An image state above a dielectric film

A film of thickness d = 2 and permittivity 1.5 lies on a metal, so v = 0.05/z + 0.24Σ (−0.2)ⁿ⁻¹/(z + 2n) over n ≥ 1. In atomic units H = −½ d²/dz² + V on the continuum z > 0, with a hard wall at 0 and V = −v. Enclose E, the lowest level.

Bounds are rounded outwards (lower ones down, upper ones up), and coefficients so as to raise the parabola. Gaps and percentages come from the printed numbers.

Near 0, v ≈ 0.05/z + 0.1094, and far out v ≈ 0.25/z − (1/3)/z². Since V ≥ −0.25/z, the Coulomb level with no nodes, n = 1, gives E ≥ −0.25²/(2·1²) = −1/32. V is concave in z², so it lies below the parabola −0.02935 + 0.00007494z² that touches at z = 11. Its frequency is ω = √0.00014988, so E ≤ −0.02935 + 1.5ω ≤ −0.01098.

The positive function ψ = z (z + 2.2)^(0.308) exp(−0.19z) has
  Hψ/ψ = V − 0.01805 + 0.05/z + 0.19852/(z + 2.2) + 0.106568/(z + 2.2)².
Interval arithmetic shows that this exceeds −0.0183 everywhere, so by Barta's theorem E does too.
Some values, each from the unrounded v:
z | z·v | V | parabola | Hψ/ψ
0.3 | 0.0784 | −0.261 | −0.0293 | −0.0161
0.9 | 0.117 | −0.130 | −0.0293 | −0.0171
2 | 0.156 | −0.0780 | −0.0291 | −0.0178
5 | 0.198 | −0.0397 | −0.0275 | −0.0181
7 | 0.211 | −0.0301 | −0.0257 | −0.0181
9 | 0.218 | −0.0242 | −0.0233 | −0.0181
10 | 0.221 | −0.0221 | −0.0219 | −0.0181
20 | 0.234 | −0.0117 | 6.26e-4 | −0.0181
50 | 0.244 | −0.00487 | 0.158 | −0.0181

Temple's E ≥ ⟨H⟩ − variance/(ρ − ⟨H⟩) needs a floor ρ under all but one level. Counting nodes in a staircase below V gives ρ = −0.006. The trial φ = z (1 + 0.19z)exp(−0.24z) has Hφ = z (0.0529 − 0.005472z)exp(−0.24z) + (V + 0.05/z)φ, so ⟨H⟩ ≈ 0.01325 − 0.03129 = −0.01804, the first term being kinetic, with variance 4.13e-6. Subtracting 4.13e-6/0.0120 gives E ≥ −0.01839.

Lehmann's and Ritz's bounds from z (1 + (α − 0.05)z)exp(−αz), with a geometric sequence of α chosen afresh in each row. The moments (uncertified) are Ritz's, and the variance is that of the mixture with the highest Temple bound. Gaps are relative to the binding at the best upper bound.
functions | first α | ratio | ⟨z⟩ | ⟨v⟩ | variance | lower | upper | gap/binding | seconds, given the α
1 | 0.24 | – | 8.68 | 0.0313 | 4.1e-6 | −0.01839 | −0.01804 | 0.019 | 0.02
2 | 0.2 | 2 | 9.38 | 0.0302 | 4.8e-7 | −0.018121 | −0.018088 | 0.0018 | 0.01
3 | 0.11 | 2 | 9.14 | 0.0305 | 1.6e-7 | −0.0181102 | −0.0181032 | 3.9e-4 | 0.02
5 | 0.2 | 1.5 | 9.15 | 0.0305 | 6.3e-9 | −0.01810358 | −0.01810338 | 1.1e-5 | 0.02
8 | 0.2 | 1.3 | 9.15 | 0.0305 | 3.6e-12 | −0.01810346059 | −0.01810346043 | 8.8e-9 | 0.03

So −0.01810346059 ≤ E ≤ −0.01810346043. Half of the variance comes from z < 1.6 with one function, and from z < 20 with 8. Relative to the binding energy, the earlier lower bounds fall short of the best upper one by 73% (Coulomb) and 1.1% (Barta). The state is bound by about 493 meV, 0.48 nm above the wall on average.

Some low levels:
level | parabola | lower | upper
1 | −0.01098 | −0.018104 | −0.018103
2 | −0.00241 | −0.005810 | −0.005809
3 | −0.001009 | −0.002834 | −0.002833
4 | −0.000547 | −0.001674 | −0.001673
The first two levels' upper bounds give binding energies in the ratio 3.1, against 4 for 1/z.